Two-electron density-matrix bounds for trans-hex-3-ene-1,5-diyne (C₆H₄), (12e, 12o)

The model geometry is planar C2h, with these bond lengths in Å: C1–C2, C5–C6 1.20; C2–C3, C4–C5 1.40; C3–C4 1.34; C1–H1, C6–H4 1.05; C3–H2, C4–H3 1.08. Angles: C2–C1–H1 180°, C1–C2–C3 180°, C4–C5–C6 180°, C5–C6–H4 180°, C2–C3–C4 123°, H2–C3–C4 121°. Dihedral: C2–C3–C4–C5 180°. H is the Coulomb Hamiltonian of 12 electrons in the 12 natural orbitals of a ¹Ag CASSCF/cc-pVDZ solution, with 14 inner orbitals (7 ag, 7 bu) kept full. This finite model is defined by its integrals in double precision, and its lower bounds say nothing about the continuum.

Orbitals (C2h labels; main atomic weights):
1 (ag): σ(C3–C4); C3/C4 2p 74%, C3/C4 2s 23%
2 (au): π(C–C); C2/C5 2p 40%, C3/C4 2p 35%
3 (bg): π(C1–C2, C5–C6); C2/C5 2p 52%, C1/C6 2p 44%
4 (ag): in-plane π(C1–C2, C5–C6); C1/C6 2p 51%, C2/C5 2p 48%
5 (bu): in-plane π(C1–C2, C5–C6); C1/C6 2p 50%, C2/C5 2p 49%
6 (au): π(C3–C4); C3/C4 2p 60%, C1/C6 2p 31%
7 (bg): mixed π; C3/C4 2p 56%, C1/C6 2p 33%
8 (bu): in-plane π*(C1–C2, C5–C6); C1/C6 2p 49%, C2/C5 2p 47%
9 (ag): in-plane π*(C1–C2, C5–C6); C2/C5 2p 50%, C1/C6 2p 49%
10 (au): π*(C1–C2, C5–C6); C2/C5 2p 52%, C1/C6 2p 44%
11 (bg): π*(C–C); C3/C4 2p 40%, C2/C5 2p 38%
12 (bu): σ*(C3–C4); C3/C4 2p 49%, C3/C4 2s 46%

The determinant Φ with occupations |222222000000⟩ lies at −229.3959 hartree. E is H's lowest singlet eigenvalue, in millihartree (mEh) from there, and −E will be called the correlation energy. How closely does each positivity condition bound E, and what does it forbid?

Energy bounds are rounded outwards (lower ones down, upper ones up). The gaps and percentages that follow come from the printed numbers, and are rounded down where marked ≥.

⟨H⟩ is linear in the one- and two-electron density matrices (the moments), so its minimum under conditions that every state obeys is a lower bound, here certified in interval arithmetic. The minimizing moments are called the optimum. With annihilators a, occupations n = a†a and their total N, ⟨B†B⟩ ≥ 0 for any linear combination B of monomials aa (D), a†a† (Q) or a†a (G). For aaa (T1) or a†aa (T2), the three-electron terms cancel in ⟨B†B + BB†⟩ ≥ 0. The moments are spin-invariant, and obey the sum rules ⟨X(N − 12)⟩ = ⟨XS_z⟩ = 0 for X = 1 or a†a. So the 12 electrons form 21 singlet and 45 triplet pairs, as do the 12 holes. The 1,428 distinct moments fill blocks of these sizes.
operators | Ag | Bg | Au | Bu
D, Q, spin 0 | 24 | 18 | 18 | 18
D, Q, spin 1 | 12 | 18 | 18 | 18
G, spin 0 | 36 | 36 | 36 | 36
G, spin 1 | 36 | 36 | 36 | 36
T1, spin 1/2 | 143 | 143 | 143 | 143
T1, spin 3/2 | 55 | 55 | 55 | 55
T2, spin 1/2 | 432 | 432 | 432 | 432
T2, spin 3/2 | 198 | 198 | 198 | 198

H couples Φ by V = 73 mEh to a function with occupations |222220200000⟩ that lies Δ = 489 above it, so those two alone reach about Δ/2 − √(V² + Δ²/4) = −11. Full CI (56,928 ¹Ag functions) gives a state Ψ with the leading weights |222222000000⟩ 0.845, |222220200000⟩ 0.018, |222112011000⟩ 0.015, |212221100010⟩ 0.0097, |221221100100⟩ 0.0071, |211222000110⟩ 0.0042 and occupations 1.983, 1.950, 1.942, 1.941, 1.941, 1.909, 0.100, 0.061, 0.059, 0.055, 0.043, 0.016. Ψ proves E ≤ −192.933 and is numerically exact, so a lower bound's gap to that is its own slack. Among cheaper upper bounds, CISD (191 functions) gives −171, CISDT (1,511 functions) gives −171 and CISDTQ (7,162 functions) gives −191.49.

In the ladder, Pauli caps each spin orbital at one electron. An eigenvalue is the least value of a condition's mean square over B with coefficients of norm 1, and the last column has those below −10⁻⁵ of the next two conditions, at each optimum.
conditions | E ≥ | gap | gap over −E | seconds | eigenvalues
D | −7882 | 7689.067 | 3985% | 2.3 | Q −4.5, G −28
D+Pauli | −7130 | 6937.067 | 3596% | 2.6 | Q −1.0, G −9.2
DQ | −4785 | 4592.067 | 2380% | 2.6 | G −5.0, T1 −0.50
DG | −214.8 | 21.867 | 11% | 3.7 | Q −0.033, T1 −0.033
DQG | −210.69 | 17.757 | 9.2% | 4.2 | T1 −0.010, T2 −0.018
DQG+T1 | −201.41 | 8.477 | 4.4% | 13 | T2 −0.0060
DQG+T2 | −194.539 | 1.606 | 0.83% | 102 | –
DQG+T1+T2 | −194.539 | 1.606 | 0.83% | 120 | –

D alone lets orbital 1 [σ(C3–C4)] hold 5.50 electrons, and Pauli closes 9.8% of the D gap.

The D+Pauli optimum violates Q, for example on orbital 1 [σ(C3–C4)]. For B = a†₁↑a†₁↓, B†B = (1−n₁↑)(1−n₁↓) = 1 − n₁↑ − n₁↓ + n₁↑n₁↓ has the mean 0.004 in Ψ, but −1.000 in that optimum. In all, Q closes 34% of the D+Pauli gap. Imposing this inequality alone gives E ≥ −6803, or 14% of the gain from Q.

The DQ optimum violates G, for example on orbitals 4 [in-plane π(C1–C2, C5–C6)] and 11 [π*(C–C)]. For B = a†₄↑a₁₁↑, B†B = (1−n₄↑)n₁₁↑ = n₁₁↑ − n₄↑n₁₁↑ has the mean 0.002 in Ψ, but −1.711 in that optimum. In all, G closes 99.6% of the DQ gap. Imposing this inequality alone gains next to nothing. All of G on these 2 orbitals gains next to nothing.

The DG optimum violates Q, for example on orbitals 4 [in-plane π(C1–C2, C5–C6)], 6 [π(C3–C4)] and 7 [mixed π]. Take B₁ = a†₇↑a†₇↓, B₂ = a†₆↑a†₆↓ and B₃ = a†₄↑a†₄↓.
rounded mean of | Ψ | DG
B₁†B₁ = (1−n₇↑)(1−n₇↓) = 1 − n₇↑ − n₇↓ + n₇↑n₇↓ | 0.927 | 0.920
B₂†B₂ = (1−n₆↑)(1−n₆↓) = 1 − n₆↑ − n₆↓ + n₆↑n₆↓ | 0.025 | 0.035
B₃†B₃ = (1−n₄↑)(1−n₄↓) = 1 − n₄↑ − n₄↓ + n₄↑n₄↓ | 0.010 | 0.006
B₁†B₂ = a₇↓a₇↑a†₆↑a†₆↓ = a†₆↑a†₆↓a₇↓a₇↑ | −0.134 | −0.173
B₁†B₃ = a₇↓a₇↑a†₄↑a†₄↓ = a†₄↑a†₄↓a₇↓a₇↑ | −0.006 | −0.013
B₂†B₃ = a₆↓a₆↑a†₄↑a†₄↓ = a†₄↑a†₄↓a₆↓a₆↑ | 0.001 | −0.010
For B = B₁ + 4B₂ + 4B₃, the last column gives ⟨B†B⟩ = 0.920 + 16×0.035 + 16×0.006 − 8×0.173 − 8×0.013 − 32×0.010 = −0.232, against 0.399 in Ψ. In all, Q closes 19% of the DG gap. Imposing this 3×3 block alone gains next to nothing. All of Q on these 3 orbitals gains next to nothing.

The DQG optimum violates T1, for example on orbitals 2 [π(C–C)], 3 [π(C1–C2, C5–C6)], 7 [mixed π], 10 [π*(C1–C2, C5–C6)] and 11 [π*(C–C)]. Take B₁ = a₁₁↑a₇↑a₃↑ and B₂ = a₁₀↑a₇↑a₂↑ (braces are anticommutators).
rounded mean of | Ψ | DQG
{B₁†, B₁} = n₃↑n₇↑n₁₁↑ + (1−n₃↑)(1−n₇↑)(1−n₁₁↑) = 1 − n₃↑ − n₇↑ − n₁₁↑ + n₃↑n₇↑ + n₃↑n₁₁↑ + n₇↑n₁₁↑ | 0.013 | 0.005
{B₂†, B₂} = n₂↑n₇↑n₁₀↑ + (1−n₂↑)(1−n₇↑)(1−n₁₀↑) | 0.007 | 0.004
{B₁†, B₂} = [n₇↑ + (1−n₇↑)]a†₃↑a†₁₁↑a₁₀↑a₂↑ = a†₃↑a†₁₁↑a₁₀↑a₂↑ | −0.007 | −0.009
In the last column the cross term's size exceeds the Cauchy–Schwarz limit √(0.005×0.004) = 0.004. For B = B₁ + B₂, ⟨B†B + BB†⟩ = 0.005 + 0.004 − 2×0.009 = −0.009, against 0.006 in Ψ. In all, T1 closes 52% of the DQG gap. Imposing this 2×2 block alone gives E ≥ −210.56, or 1.4% of the gain from T1. All of T1 on these 5 orbitals gives E ≥ −210.43, or 2.8% of that gain.

The DQG optimum violates T2, for example on orbitals 4, 5 [in-plane π(C1–C2, C5–C6)], 7 [mixed π] and 8, 9 [in-plane π*(C1–C2, C5–C6)]. Take B₁ = a†₇↑a₈↑a₅↑ and B₂ = a†₇↑a₉↑a₄↑.
rounded mean of | Ψ | DQG
{B₁†, B₁} = n₅↑(1−n₇↑)n₈↑ + (1−n₅↑)n₇↑(1−n₈↑) = n₇↑ − n₅↑n₇↑ + n₅↑n₈↑ − n₇↑n₈↑ | 0.0152 | 0.0160
{B₂†, B₂} = n₄↑(1−n₇↑)n₉↑ + (1−n₄↑)n₇↑(1−n₉↑) | 0.0148 | 0.0097
{B₁†, B₂} = [(1−n₇↑) + n₇↑]a†₅↑a†₈↑a₉↑a₄↑ = a†₅↑a†₈↑a₉↑a₄↑ | 0.0133 | 0.0139
In the last column the cross term's size exceeds the Cauchy–Schwarz limit √(0.0160×0.0097) = 0.0125. For B = B₁ − B₂, ⟨B†B + BB†⟩ = 0.0160 + 0.0097 − 2×0.0139 = −0.0021, against 0.0034 in Ψ. In all, T2 closes 91% of the DQG gap. Imposing this 2×2 block alone gains next to nothing. All of T2 on these 5 orbitals gives E ≥ −210.65, or 0.2% of the gain from T2.

T2 closes 81% of the DQG+T1 gap. Its eigenvalue −0.0060 at that optimum belongs to B = 0.29 n₉↑a₅↑ + 0.28 n₈↑a₅↑ − 0.25 a†₈↑a₉↑a₄↑ − 0.24 a†₉↑a₈↑a₄↑ + 0.19 n₉↓a₅↑ + …

The optima's moments, here and above, are uncertified. In this selection, n with no arrow counts both spins, and S is an orbital's spin.
rounded mean of | Ψ | DQG+T1+T2 | DQG+T1 | DQG | DQ
n₁ | 1.983 | 1.983 | 1.980 | 1.979 | 1.000
n₂ | 1.950 | 1.949 | 1.948 | 1.944 | 1.000
n₃ | 1.942 | 1.940 | 1.937 | 1.933 | 1.000
n₄ | 1.941 | 1.939 | 1.935 | 1.934 | 1.000
n₅ | 1.941 | 1.939 | 1.936 | 1.934 | 1.000
n₆ | 1.909 | 1.907 | 1.900 | 1.883 | 1.000
n₇ | 0.100 | 0.102 | 0.113 | 0.130 | 1.000
n₈ | 0.061 | 0.062 | 0.067 | 0.066 | 1.000
n₉ | 0.059 | 0.061 | 0.063 | 0.064 | 1.000
n₁₀ | 0.055 | 0.057 | 0.060 | 0.063 | 1.000
n₁₁ | 0.043 | 0.044 | 0.045 | 0.049 | 1.000
n₁₂ | 0.016 | 0.017 | 0.017 | 0.019 | 1.000
a†₇↑a†₇↓a₆↓a₆↑ | −0.134 | −0.135 | −0.139 | −0.171 | 0.000
a†₈↑a†₈↓a₅↓a₅↑ | −0.067 | −0.068 | −0.072 | −0.071 | 0.000
a†₉↑a†₉↓a₄↓a₄↑ | −0.066 | −0.066 | −0.070 | −0.070 | 0.000
S₄·S₅ | −0.013 | −0.014 | −0.014 | −0.014 | 0.000
S₈·S₉ | −0.013 | −0.014 | −0.014 | −0.013 | 0.000

So −194.539 ≤ E ≤ −192.933. CISD provably holds at least 171/210.69 ≥ 81.1% of the correlation energy by DQG, and 171/194.539 ≥ 87.9% by DQG+T1+T2.